SU(4) electrons at fillings 1/5, 3/5 and 5/2 of graphene's N = 1 Landau level, near a stronger dielectric

Electrons with four degenerate flavours on the infinite plane are confined to graphene's N = 1 Landau level, with ν particles per flux quantum. Lengths are in magnetic lengths ℓ, and energies in e²/ℓ. A half-space with 3 times the host's permittivity begins at distance 1.5, which gives each unit charge an image −0.5. The pair potential is v(r) = 1/r − 0.5/√(r² + 9), with transform v̂(k) = 2π(1 − 0.5 exp(−3k))/k. The level's form factor is F = 1 − (1/4)x, with x = k². We bound ε, the least interaction energy per particle less the uniform mean field, over all flavour states, in this projected model.

Bounds are rounded outwards: lower ones and their terms down, and upper ones (the trial states' energies) up. Gaps and percentages come from the printed numbers.

The guiding centres Rⱼ have a structure factor s = ⟨|Σⱼ exp(ik·Rⱼ)|²⟩/N ≥ 0, averaged over angles and without the mean density's peak. Write x = k² and [f] = ∫s f exp(−x/2) dx. A particle has on average aₘ = 2ν − 2(−1)ᵐ + [Lₘ] ≥ 0 partners of relative angular momentum m, with Laguerre's Lₘ(x). Swapping a pair's flavours gives −(−1)ᵐ, so the SU(4) generators' structure factor, also nonnegative, has moments [Lₘ]′ = 15/2 − (5/4)aₘ for even m and −15/2 + (3/4)aₘ for odd m. Pairs of holes can't be negative in number either, so aₘ ≥ 20 − 40/ν for odd m and 12 − 24/ν for even m. With U = (1 − (1/4)x)² v̂/(4π), ε = ε₀ + [U]/2, where ε₀ = −½∫U exp(−x/2) dx = −0.35990, rounded down. Since s ≥ 0, any W ≤ U has [W] ≤ [U], and any Y ≥ 0 has [Y] ≥ 0. A certificate is a W whose moment the constraints bound from below. Interval arithmetic proves each inequality for all x > 0.

ν = 1/5.
W = 0.281L₀ + 0.133L₁ + 0.058L₂ + 0.013L₃ = 0.485 − 0.288x + 0.097x²/2 − 0.013x³/6 ≤ U

x | 0.5 | 1 | 1.8 | 4 | 7.6 | 10 | 15
U | 0.5089 | 0.2742 | 0.1117 | 0 | 0.1469 | 0.3557 | 0.9763
W | 0.3529 | 0.2433 | 0.1111 | −0.0297 | 0.1464 | 0.2883 | −0.2350

So [W] = 0.386 − 0.97ν + 0.281a₀ + 0.133a₁ + 0.058a₂ + 0.013a₃, and ε ≥ −0.35990 + 0.09600 = −0.26390.

ν = 3/5. No short certificate was found that gains much.

ν = 5/2. No short certificate was found that gains much.

Upper bounds come from Hartree–Fock states with full flavours and one partly filled. Uniform occupation f of a flavour gives its particles fε₀. One crystal that converged poorly is left out.

State | ν = 1/5 | ν = 3/5 | ν = 5/2
uniform occupation | −0.0719 | −0.215 | −0.3239
stripes | −0.2035 (period 4.9) | −0.297 (period 4.1) | −0.3448 (period 4)
triangular Wigner crystal | −0.2389 | −0.311 (of holes) | −0.3467
triangular crystal of 2-particle bubbles | – | −0.293 (of holes) | −0.3449
triangular crystal of 3-particle bubbles | – | −0.271 (of holes) | −0.3413

Optimized lower bounds follow, first from the pair constraints up to a given m, and last with one group of them left out.

Constraints | ν = 1/5 | ν = 3/5 | ν = 5/2 | Time
s ≥ 0 alone | −0.3599 | −0.360 | −0.3599 | –
m ≤ 1 | −0.3245 | −0.360 | −0.3599 | 0.08 s
m ≤ 3 | −0.2635 | −0.360 | −0.3599 | 0.07 s
m ≤ 5 | −0.2549 | −0.360 | −0.3599 | 0.09 s
m ≤ 7 | −0.2536 | −0.360 | −0.3599 | 0.1 s
m ≤ 11 | −0.2536 | −0.360 | −0.3599 | 0.1 s
m ≤ 15 | −0.2535 | −0.360 | −0.3599 | 0.2 s
m ≤ 19 | −0.2534 | −0.360 | −0.3599 | 0.2 s
m ≤ 19 without aₘ ≥ 0 | −0.3599 | −0.360 | −0.3599 | –
m ≤ 19 without the flavour channel | −0.2534 | −0.360 | −0.3599 | –
m ≤ 19 without hole pairs | – | – | −0.3599 | –

With gaps relative to the best trial energy:
At ν = 1/5, −0.2534 ≤ ε ≤ −0.2389 (6.1%); at maximal polarization, the pair constraints of the one partly filled flavour give ε ≥ −0.2532.
At ν = 3/5, −0.360 ≤ ε ≤ −0.311 (16%); at maximal polarization, the pair constraints of the one partly filled flavour give ε ≥ −0.345.
At ν = 5/2, −0.3599 ≤ ε ≤ −0.3467 (3.8%); at maximal polarization, the pair constraints of the one partly filled flavour give ε ≥ −0.3590.